A one-dimensional cluster A₂B₂ with contact forces

The real line holds two bosons A of mass 5 and two bosons B of mass 3. H = Σpᵢ²/2mᵢ + Σgᵢⱼδ(xᵢ − xⱼ) over six pairs (ħ = 1), where g(AA) = −1, g(AB) = −1 and g(BB) = −1. Is A₂B₂ stable, and where is the bottom E of its spectrum?

Decimal bounds, including those on the margin of stability, are rounded outwards (lower ones down, upper ones up). Percentages come from the printed bounds.

A pair of reduced mass μ has the cusp exp(−κ|x|), with κ = −μg: κ(AA) = 1 × 5/2 = 5/2, κ(AB) = 1 × 15/8 = 15/8 and κ(BB) = 1 × 3/2 = 3/2. So A₂ is bound at −½ × 5/2 × 1 = −5/4, AB is bound at −½ × 15/8 × 1 = −15/16 and B₂ is bound at −½ × 3/2 × 1 = −3/4.

Hall–Post: the internal kinetic energy is the sum of the pairs' relative ones with weights (mᵢ + mⱼ)/16, and each weight divides that pair's energy. That gives E ≥ −(5/4)/(5/8) − 4 × (15/16)/(1/2) − (3/4)/(3/8) = −23/2 = −11.5000.

Barta: E is at least the least Hψ/ψ of any positive ψ. The product ψ of the six cusps cancels every δ, and decays in each gap at the rate a = Σκ of the pairs spanning it. With vᵢ = −∂ᵢ ln ψ/mᵢ, the four orderings up to reflection have
ordering | a | v | Hψ/ψ = −Σ½mv² | probability, rounded to sum to 1
AABB | 25/4, 15/2, 21/4 | −5/4, −1/4, 3/4, 7/4 | −125/32 − 5/32 − 27/32 − 147/32 = −19/2 | 0.3390
ABAB | 25/4, 31/4, 21/4 | −5/4, −1/2, 1/2, 7/4 | −125/32 − 3/8 − 5/8 − 147/32 = −19/2 | 0.3280
ABBA | 25/4, 31/4, 25/4 | −5/4, −1/2, 1/2, 5/4 | −125/32 − 3/8 − 3/8 − 125/32 = −137/16 | 0.1378
BAAB | 21/4, 31/4, 21/4 | −7/4, −1/2, 1/2, 7/4 | −147/32 − 5/8 − 5/8 − 147/32 = −167/16 | 0.1952
The least value, in BAAB, proves E ≥ −167/16 = −10.4375. The probabilities go as 1/Πa, halved for ABBA and BAAB with no separate mirror image, and averaging with their unrounded values gives E ≤ −10194/1067 ≤ −9.5538.

The v need not be a gradient. Squaring ∂ᵢ + mᵢvᵢ proves E ≥ −max Σ½mv² whenever the separation speeds of two neighbours, before and after their exchange, add up to at least −2g: 2 for AA, 2 for AB and 2 for BB. The optimum rounds to this, with v reversed and negated in mirror images.
ordering | v | Σ½mv²
AABB | −1.25, −0.25, 0.76, 1.76 | 9.5753
ABAB | −1.29, −0.45, 0.54, 1.71 | 9.57915
ABBA | −1.33, −0.5, 0.5, 1.33 | 9.5945
BAAB | −1.66, −0.5, 0.5, 1.66 | 9.5168
In AABB, for instance, AA has 2 × 1 = 2, AB has 1.01 + 0.99 = 2 with ABAB and BB has 2 × 1 = 2. Hence E ≥ −9.5945.

For an upper bound, let the rate in a gap depend freely on the two groups that it separates: a = 6.4 for A–AB₂, 5.2 for B–A₂B, 7.5 for A₂–B₂ and 7.8 for AB–AB.
ordering | probability | v | Σ½mv² | contacts Σga
AABB | 0.3397 | −1.28, −0.22, 23/30, 26/15 | 9.605 | −6.4 − 7.5 − 5.2 = −19.1
ABAB | 0.3266 | −1.28, −7/15, 0.52, 26/15 | 9.605 | −6.4 − 7.8 − 5.2 = −19.4
ABBA | 0.1327 | −1.28, −7/15, 7/15, 1.28 | 8.845 | −6.4 − 7.8 − 6.4 = −20.6
BAAB | 0.2010 | −26/15, −0.52, 0.52, 26/15 | 10.37 | −5.2 − 7.8 − 5.2 = −18.2
The unrounded entries give E ≤ −9.5588, and sums of 3, 8 and 24 such functions, with identical particles told apart and then symmetrized, give −9.5603, −9.5620 and −9.5622 (0.77 s).

Against E ≤ −9.5622, relative gaps are 20% for Hall–Post, 9.2% for Barta and 0.046% for the unrounded v, whose bound is −9.5666 (10 ms). Uncertified, the optimum's multipliers (and the trial state) give probability 0.338 (0.338) to AABB, 0.326 (0.327) to ABAB and 0.210 (0.205) to BAAB, the trial state's three likeliest orderings, while ⟨δ⟩ is 3.69 (3.71) for AA, 3.16 (3.16) for AB and 2.80 (2.79) for BB.

The same bound on the fragments gives thresholds of at least −4.1595 for B + A₂B, at least −3.4995 for A + AB₂, −2 for A₂ + B₂ and −15/8 for AB + AB. So A₂B₂ is stable, by at least 5.4027, or about 57% of |E|.